Two bosons and an impurity in a one-dimensional trap

Two identical bosons A of mass 1 and an atom B of mass 3 move on a continuous line, each in a harmonic trap with ħ = ω = 1. Pairs repel by gδ(x − x′), with g(AA) = 10 and g(AB) = 5. E is the third level of even parity of the internal motion, without the centre of mass's ½.

Bounds are rounded outwards (lower ones down, upper ones up). Gaps come from the printed numbers.

In mass-scaled coordinates this is a plane oscillator, where a pair of reduced mass μ makes a δ line of strength γ = g√μ: 10√(1/2) = 7.0711 for AA and 5√(3/4) = 4.3301 for AB. Each ordering fills a wedge of angle φ, with cos²φ = (1/2) × (3/4)/1² = 3/8 (52.24°) for AAB and cos²φ = (3/4) × (3/4)/3² = 1/16 (75.52°) for ABA. Free levels are 1, 3, 3, 5, 5, 5, 7, 7, …, and hard cores on all three pairs give 3 + 180°/75.52° in ABA, so 3 ≤ E ≤ 5.384.

In the free states with (2, 0) and (0, 2) quanta along and across AA, √π V = 7.0711 × [[1, 0], [0, 1/2]] + 2 × 4.3301 × [[43/128, 45/128], [45/128, 59/128]] ≈ [[9.980, 3.045], [3.045, 7.527]], with eigenvalues 5.471 and 12.036, so first order estimates 3 + 12.036/√π = 9.791, beyond even the hard-core value.

Weinstein weakens each line by letting it act on only n Hermite modes. With G their free resolvent, each negative eigenvalue of 1/γ + G(ε) is a level lifted above ε. Take ε = 4.31 and the mode exp(−x²/2), which leaves 3.81 for the motion across. On one line G = Γ(−1.655)/2Γ(−1.155) = 0.1910. Between lines √π G = Σⱼ C(2j, j) 4⁻ʲ cos²ʲφ/(2j + 1 − ε):
AA and AB: −1/3.31 − (3/16)/1.31 + (27/512)/0.69 + (135/8192)/2.69 + 0.00541/4.69 + …, so the whole series gives G = −0.2038
AB and the other AB: −1/3.31 − (1/32)/1.31 + (3/2048)/0.69 + 7.63×10⁻⁵/2.69 + 4.17×10⁻⁶/4.69 + …, so G = −0.1827.
On AA and the normalized sum of the AB modes (whose coupling to AA gains √2), 1/γ + G = [[0.1414 + 0.1910, −0.2882], [−0.2882, 0.2309 + 0.1910 − 0.1827]], with eigenvalues −0.0061 and 0.578. Of three free levels under 4.31, two can stay, so E ≥ 4.31. At 4.36, [[0.369, −0.276], [−0.276, 0.279]] lifts zero of three, too few.

Rayleigh–Ritz with polynomials in each wedge's polar coordinates gives upper bounds. Gaps are relative to the shift from 3, about 1.97.
n | trial functions | lower | upper | gap | time
1 | hard cores | 4.31 | 5.39 | 55% | 80 ms
2 | hard cores | 4.33 | 5.39 | 54% | 80 ms
4 | 45 | 4.945 | 4.967 | 1.1% | 0.099 s
8 | 91 | 4.9636 | 4.9669 | 0.17% | 0.13 s
16 | 191 | 4.96610 | 4.96687 | 0.039% | 0.25 s
32 | 305 | 4.96665 | 4.96687 | 0.011% | 0.56 s
So 4.96665 ≤ E ≤ 4.96687. Eight modes give 4.359 without AA (whose trial ⟨V⟩ is 0.039) and 3.850 without AB (whose trial ⟨V⟩ is 0.371).

The same methods enclose the other low levels of this symmetry.
level | free | bounds (lower at n = 8) | all cores hard
lowest | 1 | [3.04090, 3.04174] | 1 + 180°/75.52° ≈ 3.383 in ABA
second | 3 | [3.981322, 3.981395] | 1 + 180°/52.24° ≈ 4.446 in AAB
fourth | 5 | [5.92281, 5.92307] | 3 + 180°/52.24° ≈ 6.446 in AAB
fifth | 5 | [6.8946, 6.9029] | 5 + 180°/75.52° ≈ 7.383 in ABA
sixth | 5 | [7.034288, 7.034334] | 1 + 360°/52.24° ≈ 7.891 in AAB

Scaling all couplings:
g(AA), g(AB) | lower at n = 16 | upper
1, 0.5 | 3.57276 | 3.57294
5, 2.5 | 4.5985 | 4.5997
20, 10 | 5.17652 | 5.17692
100, 50 | 5.34316 | 5.34332